Random springs in a harmonic edge-centred triangular lattice: the zero-point energy

Atoms of mass 1 (A) and 4 (B) on the infinite edge-centred triangular lattice (a B site divides each bond of a triangular lattice of A sites) have one displacement x each. An A site (1/4 of all) has 6 neighbours, and a B site has 2 neighbours. A bond costs ½K(x_i − x_j)², with K = 1. Independently, with probability 1/2, each bond has its stiffness multiplied by 4.
Bound the quantum ground-state energy per atom, e, with ħ = 1.

Bounds and ranges, including those in percent, are rounded outwards (lower ends down, upper ends up). Gaps and other percentages come from the printed bounds.

Let ξ = 1 or 4 be the factor on a bond's stiffness, so that ξ_k = ⟨ξᵏ⟩ = 5/2, 17/2, 65/2, 257/2. With D the force-constant matrix in mass-weighted coordinates, e = ½ tr √D per atom. This is 0.54882 to 0.54884 if every ξ = 1, and 1.09764 to 1.09767 if every ξ = 4. It is jointly concave in the ξ's and, as a trace norm, jointly convex in their square roots. By Jensen's inequality, the uniform crystal with ξ = 5/2 gives e ≤ 0.8678, and that with ξ = 9/4 = ⟨√ξ⟩² gives e ≥ 0.8232. The latter is also the energy of two pure domains, up to rounding.

At most μ₀ = 1 mode per atom can have ω > 0. The moments μ_k = tr Dᵏ per atom are sums over closed walks on the springs. Staying on one has the weight K(1/m_i + 1/m_j), and stepping to another at the same atom ±K/m. Using one bond j times brings a factor ξ_j:
μ₁ = (15/8)ξ₁ = 75/16
μ₂ = (75/32)ξ₂ + (243/32)ξ₁² = 8625/128
μ₃ = (375/128)ξ₃ + (3645/128)ξ₁ξ₂ + 30ξ₁³ = 598575/512
μ₄ = (1875/512)ξ₄ + (6075/128)ξ₁ξ₃ + (15993/512)ξ₂² + (1695/8)ξ₁²ξ₂ + 90ξ₁⁴ = 43735227/2048

Now 2e sums ω over the modes, and μ_k sums ω²ᵏ. By Hölder's inequality, e ≤ ½√(μ₀μ₁) ≤ 1.0826 and e ≥ ½√(μ₁³/μ₂) ≥ 0.6181. Polynomials that are nonnegative for ω ≥ 0 and have no odd power beyond ω, summed over the modes, do better:
(ω − 1)²(ω − 4)²(ω² + 10ω + 29) = ω⁶ − 38ω⁴ + 573ω² − 1000ω + 464 ≥ 0, so 2000e ≤ 464μ₀ + 573μ₁ − 38μ₂ + μ₃, or e ≤ 0.8793.
ω(ω − 2)²(ω − 4)²(11ω³ + 132ω² + 556ω + 864) = 11ω⁸ − 456ω⁶ + 6576ω⁴ − 47360ω² + 55296ω ≥ 0, so 110592e ≥ 47360μ₁ − 6576μ₂ + 456μ₃ − 11μ₄, or e ≥ 0.6970.

Such polynomials with n double roots need the moments up to μ_2n, and the best roots are Gauss nodes. The moments are exact, from an expansion in the fluctuations of ξ with the listed number of terms.
n | μ_2n/μ_(2n−1) | terms | e ≥ | e ≤ | gap/upper bound | seconds from n − 1 to n
2 | 18.3 | 202 | 0.720 | 0.875 | 18% | 0.003
3 | 19.5 | 1286 | 0.800 | 0.857 | 6.7% | 0.007
4 | 20.5 | 8023 | 0.820 | 0.854 | 4.0% | 0.03
5 | 21.3 | 48809 | 0.8262 | 0.8492 | 2.7% | 0.2
6 | 22.0 | 290924 | 0.8319 | 0.8468 | 1.8% | 1
7 | 22.6 | 1717692 | 0.8379 | 0.8461 | 0.97% | 9
In all, 0.8379 ≤ e ≤ 0.8461.

The random mixture lies 1.7% to 2.8% above two pure domains. At other probabilities, with n = 6 or the domains for the lower bound:
probability | μ₁ | μ₂ | e ≥ | e ≤ | excess over domains
0.1 | 2.4375 | 18.693 | 0.6037 (domains) | 0.6141 | at most 1.8%
0.25 | 3.28125 | 34.389 | 0.6882 | 0.7054 | 0.3% to 2.9%
0.75 | 6.09375 | 108.92 | 0.9709 | 0.9777 | 1.0% to 1.8%
0.9 | 6.9375 | 137.94 | 1.0474 | 1.0514 | 0.4% to 0.9%